Effective mass along ∇x from the ground state's density, in a body-centred tetragonal lattice with space group I4₁/amd

In the infinite continuum, H = −∇² + (∇²√ρ)/√ρ has ground state √ρ, where

ρ = 1 + 0.6 C₁
C₁ = cos x cos z − sin y sin z

The coordinates are the phases of the reciprocal basis vectors, in which ∇² = ∂x² + ∂y² + 1.5∂z². For small k along ∇x the lowest band is φ|k|². Bound φ = m/m*, which is also a mean-field condensate's superfluid fraction at this density.

Bounds are rounded outwards (lower ones down, upper ones up). Percentages come from the printed numbers.

For periodic u, the state √ρ exp(iκ(x + u)) has energy κ²J, where J = ⟨ρ|∇(x + u)|²⟩ is a mean over the cell. The best u is exact to order κ², so φ = min J. Subdividing the cell proves 0.15 ≤ ρ ≤ 1.85, so φ ≥ 0.15. By Cauchy–Schwarz, any conserved current also gives a lower bound. A uniform one gives φ ≥ 1/⟨1/ρ⟩ ≥ 0.77, and straight streamlines (Leggett) the mean of each line's harmonic mean, φ ≥ 0.89. At fixed x, ρ averages to 1, so no u(x) improves on φ ≤ 1.

Any u has a residual r = ∇·ρ∇(x + u), and correcting it would lower J by exactly ⟨r (−∇·ρ∇)⁻¹ r⟩. Replacing ρ there by its extremes puts the minimum between J − R/0.15 and J − R/1.85, where R = ⟨r (−∇²)⁻¹ r⟩. These four waves are needed, with −∇²f = tf:

wave | t | mean square
f₁ = sin x cos z | 2.5 | 1/4
f₂ = sin 2x | 4 | 1/2
f₃ = sin x sin y sin 2z | 8 | 1/8
f₄ = sin 2x cos 2z | 10 | 1/4

∇x·∇C₁ = −f₁. So u = 0 has r = −0.6 f₁ and R = 0.6²×(1/4)/2.5 ≈ 0.03600, giving 0.760 ≤ φ ≤ 0.981, which gains nothing from below. Next vary u in f₁.

−∇·(C₁∇f₁) = (1/2) f₂ − 2 f₃ + (5/4) f₄

With coefficient c₁, J = 1 + 0.3 c₁ + 0.625 c₁². Near its minimum, u = −0.24 f₁ has J ≈ 0.9640 and
r = 0.072 f₂ − 0.288 f₃ + 0.18 f₄.
Then R ≈ 0.00275 (47% from f₃, 29% from f₄ and the rest from f₂), so 0.945 ≤ φ ≤ 0.963. The best u has the symmetry of ∇x·∇ρ, and all such waves up to a cutoff give:

symmetrized waves in u | J ≤ | φ ≥ | φ ≤ | width/(1 − φ) | time
1 with t ≤ 2.5 | 0.965 | 0.945 | 0.963 | 46% | 5 ms
4 with t ≤ 6.5 | 0.964 | 0.948 | 0.963 | 38% | 1 ms
9 with t ≤ 14 | 0.9609 | 0.9592 | 0.9608 | 4.1% | 0.8 ms
21 with t ≤ 20 | 0.96059 | 0.96027 | 0.96057 | 0.76% | 0.9 ms
51 with t ≤ 38.5 | 0.960528 | 0.960492 | 0.960526 | 0.086% | 6 ms
113 with t ≤ 64 | 0.9605210 | 0.9605170 | 0.9605207 | 0.0094% | 2 ms
252 with t ≤ 110.5 | 0.96052008 | 0.96051988 | 0.96052006 | 0.00046% | 18 ms

So 1.04110267 ≤ m*/m ≤ 1.04110287. Second order in ρ − 1 gives 1 − 0.03600, which is provably too high, by about 8.8% of 1 − φ. Along ∇z, φ lies in [0.8784, 0.8785], so that direction is heavier.

Changing the modulation gives:

ρ | second order | certified φ
1 + 0.3 C₁ | 0.9910 | [0.9908, 0.9909]